Order of two Bloch levels at Γ in a tetragonal lattice with space group P4̄2c

A particle in the infinite continuum has H = −∇² + V, with

V = −0.1 C₁ + 0.1 C₂ + 0.1 C₃ + 0.1 C₄
C₁ = cos x + cos y
C₂ = cos x cos y
C₃ = cos x sin z − cos y sin z
C₄ = sin 2x sin y cos z − sin x sin 2y cos z

The coordinates are the phases bᵢ·r of the cell's reciprocal basis, so ∇² = ∂x² + ∂y² + 1.5∂z², with energies in units of ħ²b₁²/2m. Reciprocal vectors G = (h, j, l) have integer entries, and |G|² = h² + j² + 1.5l².

At Bloch vector k = (0, 0, 0), sector A is odd under (x, y, z) → (−y, −x, z + π) and (−y, x, −z). Sector B is odd under (−y, −x, z + π) and (−x, −y, z). Bound their lowest levels, E_A and E_B, and Δ = E_B − E_A.

Bounds are rounded outwards (lower ones down, upper ones up), and each term in a sum's upper bound is rounded up. Percentages and bounds on Δ come from the printed numbers.

Term by term V ≥ −(0.1×2 + 0.1×1 + 0.1×2 + 0.1×2) = −0.7, and subdividing the cell proves V ≥ v = −0.301.

Sector A has symmetrized waves of kinetic energy 1, 1.5, 2.5, …, of which nine are needed.

function | kinetic energy t | mean square
f₁ = cos x − cos y | 1 | 1
f₂ = sin z | 1.5 | 1/2
f₃ = sin x sin y cos z | 3.5 | 1/8
f₄ = cos x cos y sin z | 3.5 | 1/8
f₅ = cos 2x − cos 2y | 4 | 1
f₆ = cos 2x cos y − cos x cos 2y | 5 | 1/2
f₇ = cos 2x sin z + cos 2y sin z | 5.5 | 1/2
f₈ = sin 2x sin 2y cos z | 9.5 | 1/8
f₉ = sin 3x sin y cos z + sin x sin 3y cos z | 11.5 | 1/4

C₁f₁ = (1/2) f₅
C₂f₁ = −(1/2) f₁ + (1/2) f₆
C₃f₁ = f₂ − 2 f₄ + (1/2) f₇
C₄f₁ = f₃ − f₈ + (1/2) f₉
Vf₁ = −0.05 f₁ + 0.1 f₂ + 0.1 f₃ − 0.2 f₄ − 0.05 f₅ + 0.05 f₆ + 0.05 f₇ − 0.1 f₈ + 0.05 f₉

So f₁ has energy θ = 1 − 0.05 = 0.95, and squared couplings (after normalization) w₂ = 0.1²/2 = 0.005, w₃ = 0.1²/8 = 0.00125, w₄ = 0.2²/8 = 0.005, w₅ = 0.05² = 0.0025, w₆ = 0.05²/2 = 0.00125, w₇ = 0.05²/2 = 0.00125, w₈ = 0.1²/8 = 0.00125 and w₉ = 0.05²/4 = 0.000625. W = V − v is nonnegative with mean 0.251 in f₁, so Cauchy–Schwarz gives W ≥ |Wf₁⟩⟨Wf₁|/⟨f₁, Wf₁⟩ (Aronszajn). This rank-one term lifts the lowest level of −∇² + v from 0.699 to at least E, for any E between that and the next level, 1.199, at which Σ w/(t + v − E) ≤ 0.251²/(E − 0.699) − 0.251. At E = 0.928 the left side is 0.005/0.271 + 0.00625/2.271 + 0.0025/2.771 + 0.00125/3.771 + 0.00125/4.271 + 0.00125/8.271 + 0.000625/10.271 ≤ 0.0185 + 0.0028 + 0.0010 + 0.0004 + 0.0003 + 0.0002 + 0.0001 = 0.0233 and the right is at least 0.0241, so E_A ≥ 0.928. V averages 0 in f₂, so f₁ + u f₂ has energy (0.95 + 0.1 u + 0.75 u²)/(1 + 0.5 u²), and u = −0.18 gives E_A ≤ 0.942.

Sector B starts at t = 1, 2, 2.5, …, of which twelve are needed.

function | t | mean square
g₁ = sin x + sin y | 1 | 1
g₂ = sin(x + y) | 2 | 1/2
g₃ = sin(x − y) sin z | 3.5 | 1/4
g₄ = sin(x − y) cos z | 3.5 | 1/4
g₅ = sin 2x + sin 2y | 4 | 1
g₆ = sin(2x + y) + sin(x + 2y) | 5 | 1
g₇ = sin(2x − y) − sin(x − 2y) | 5 | 1
g₈ = sin 2x sin z − sin 2y sin z | 5.5 | 1/2
g₉ = sin 2x cos z − sin 2y cos z | 5.5 | 1/2
g₁₀ = sin(2x − 2y) cos z | 9.5 | 1/4
g₁₁ = sin(3x + y) cos z − sin(x + 3y) cos z | 11.5 | 1/2
g₁₂ = sin(3x − y) cos z + sin(x − 3y) cos z | 11.5 | 1/2

C₁g₁ = g₂ + (1/2) g₅
C₂g₁ = (1/4) g₆ + (1/4) g₇
C₃g₁ = −g₃ + (1/2) g₈
C₄g₁ = −(1/2) g₄ + (1/2) g₉ − (1/2) g₁₀ − (1/4) g₁₁ + (1/4) g₁₂
Vg₁ = −0.1 g₂ − 0.1 g₃ − 0.05 g₄ − 0.05 g₅ + 0.025 g₆ + 0.025 g₇ + 0.05 g₈ + 0.05 g₉ − 0.05 g₁₀ − 0.025 g₁₁ + 0.025 g₁₂

Here θ = 1, and w₂ = 0.1²/2 = 0.005, w₃ = 0.1²/4 = 0.0025, w₄ = 0.05²/4 = 0.000625, w₅ = 0.05² = 0.0025, w₆ = 0.025² = 0.000625, w₇ = 0.025² = 0.000625, w₈ = 0.05²/2 = 0.00125, w₉ = 0.05²/2 = 0.00125, w₁₀ = 0.05²/4 = 0.000625, w₁₁ = 0.025²/2 = 0.0003125 and w₁₂ = 0.025²/2 = 0.0003125. Now W has mean 0.301, and E = 0.989 lies between 0.699 and 1.699. The sum is 0.005/0.71 + 0.003125/2.21 + 0.0025/2.71 + 0.00125/3.71 + 0.0025/4.21 + 0.000625/8.21 + 0.000625/10.21 ≤ 0.0071 + 0.0015 + 0.0010 + 0.0004 + 0.0006 + 0.0001 + 0.0001 = 0.0108, against 0.301²/0.29 − 0.301 ≥ 0.0114, so E_B ≥ 0.989. V averages 0 in g₂, so g₁ + u g₂ has energy (1 − 0.1 u + u²)/(1 + 0.5 u²), and u = 0.1 gives E_B ≤ 0.996.

So far 0.047 ≤ Δ ≤ 0.068, which already puts A lower. Now let P project on a sector's n functions of least kinetic energy, listed above or not. Ritz's upper bound ignores the rest. Schur's lower bound keeps the couplings to them, but lowers V to −0.301 among them. Aronszajn's lowers W = V + 0.301 ≥ 0 to WP(PWP)⁻¹PW, and also bounds the second level, which Temple's inequality needs.

sector | n | Ritz (upper) | Schur | Aronszajn | Temple | (upper − best lower)/splitting | time
A | 1 | 0.950 | 0.927 | 0.928 | 0.886 | 40% | 3 ms
A | 3 | 0.9410 | 0.9361 | 0.9362 | 0.9161 | 8.7% | 2 ms
A | 7 | 0.93712 | 0.93656 | 0.93657 | 0.93113 | 0.99% | 3 ms
A | 16 | 0.936657 | 0.936592 | 0.936592 | 0.935485 | 0.12% | 5 ms
A | 39 | 0.93659388 | 0.93659381 | 0.93659381 | 0.93659194 | 0.00013% | 9 ms
B | 1 | 1.000 | 0.989 | 0.989 | 0.978 | 20% | 4 ms
B | 4 | 0.9951 | 0.9917 | 0.9918 | 0.9848 | 5.9% | 3 ms
B | 9 | 0.99278 | 0.99201 | 0.99201 | 0.98891 | 1.4% | 3 ms
B | 20 | 0.99220 | 0.99205 | 0.99205 | 0.99094 | 0.27% | 7 ms
B | 47 | 0.99205810 | 0.99205801 | 0.99205801 | 0.99205674 | 0.00016% | 12 ms

Hence 0.05546413 ≤ Δ ≤ 0.05546429, and A is lower. Among all the levels at this k (uncertified), E_A is band 2 and E_B is shared by bands 3 and 4.

First-order perturbation theory gives Δ = 0.05. Second order gives 0.95 − 0.005/0.5 − 0.00625/2.5 − 0.0025/3 − 0.00125/4 − 0.00125/4.5 − 0.00125/8.5 − 0.000625/10.5 ≈ 0.935870 for A, which is provably too low, by about 1.3% of |Δ|. For B it gives 1 − 0.005/1 − 0.003125/2.5 − 0.0025/3 − 0.00125/4 − 0.0025/4.5 − 0.000625/8.5 − 0.000625/10.5 ≈ 0.991916, which is provably too low, by about 0.26% of |Δ|.

Against E_A ≈ 0.9365938, at n = 7 the Ritz value, 0.9371188, is 0.0005250 too high and the Schur bound, 0.9365651, is 0.0000287 too low. The omitted part of the state has mean kinetic energy 6.7 and mean potential −0.01 (uncertified), where the bound assumes −0.301. Giving every omitted function the least of their kinetic energies, 5.5, makes the Schur bound 0.9363299, which multiplies its error by 9.2. Using the floor −0.7 instead makes the Schur bound 0.9365201, which multiplies its error by 2.6.